Torsional levels of 5-hydroxypyrimidine

Let φ be the C–C–O–H dihedral angle of 5-hydroxypyrimidine (SMILES Oc1cncnc1). In cm⁻¹, on 2π-periodic functions,

H = −F d²/dφ² + V, F = 21.4, V = 622 − 630 cos 2φ + 8 cos 4φ.

V was fitted to MP2/def2-TZVP energies along a relaxed scan (rms error 0.6 cm⁻¹), and F to the inverse reduced moment of inertia; the rounded numbers define H. Let E₀ < E₁ < … be the levels whose states are even in φ and have period π. Bound the ground level E₀ and the spacings above it, and find what they prove about the shape of 5-hydroxypyrimidine. All claims are about this model, not about experiment.

Bounds, including derived ones, the tabulated min U and any figure marked "at least", are rounded outwards (lower ones down, upper ones up). Percentages come from the printed numbers.

Between 0° and 90°, V peaks at 90° (1260.0). The well at 0° has V = 0.00 and V″ = 2392.0, so its harmonic quantum is √(2·21.4·2392.0) = 319.96 and its harmonic ground level 159.98.

For any S(φ), Barta's inequality with exp S gives E₀ ≥ min U, where U = V − 21.4(S″ + S′²). A cosine series S makes U a polynomial in cos 2φ, whose minimum is checked by Sturm's theorem.

S = 1.75 cos 2φ gives U ≈ 490.9 − 480.2 cos 2φ + 139.1 cos 4φ, with the minimum 144.6 at 15°.

S = 2.2734 cos 2φ − 0.1195 cos 4φ gives a U with the minima 153.69 at 0° and 153.66 at 25°.

S = 2.51977 cos 2φ − 0.21666 cos 4φ + 0.01748 cos 6φ gives a U with the minima 154.877 at 10° and 154.880 at 33°.

cosines in S | best min U found | distance to the upper bound 155.226251, relative to the zero-point energy 155 | time
1 | 144.5 | 6.9% | 70 ms
2 | 153.6 | 1.0% | 100 ms
3 | 154.87 | 0.23% | 200 ms
4 | 155.12 | 0.069% | 200 ms
6 | 155.209 | 0.011% | 400 ms
8 | 155.2215 | 0.0031% | 600 ms
12 | 155.22543 | 0.00053% | 1.2 s

Excited levels need another argument. Keep cos mφ for even m ≤ M. Within the omitted waves H ≥ 21.4m², and only the first 2 of them couple back, so a finite matrix bounds every level from below. That floor passes E₁ only from m ≈ √(731.5/21.4) = 5.8. The upper ends are Ritz values, and the results after this table use M = 16. Rows that would repeat the one above are left out.

M | E₀ | E₁ | time
6 | [155.08, 155.50] | [719, 743] | 3 ms
8 | [155.2246, 155.2314] | [731.34, 731.98] | 4 ms
10 | [155.226241, 155.226295] | [731.5417, 731.5498] | 7 ms
12 | [155.226250, 155.226251] | [731.543410, 731.543457] | 6 ms
14 | [155.226250, 155.226251] | [731.543417, 731.543418] | 6 ms

In this table Barta's bound with 4 cosines is passed at M = 8. The lowest harmonic level, 159.98, is too high by at least 4.7.

With E₁ in [731.543417, 731.543418], the spacing E₁ − E₀ is 576.31 to 576.32. The same truncation works in the other sectors, where the bounds are subtracted before rounding. Among sin mφ with even m, the lowest level is 299.98 to 299.99 above E₀. Among cos mφ with odd m, the lowest level is 0.00090213 to 0.00090214 above E₀. Among sin mφ with odd m, the lowest level is 299.94 to 299.95 above E₀. E₀ is about 1104.8 below the lowest peak, at 90°.

Gaps and ratios use the printed bounds unless stated. Intermediate decimals and uncertified values are each rounded from full precision.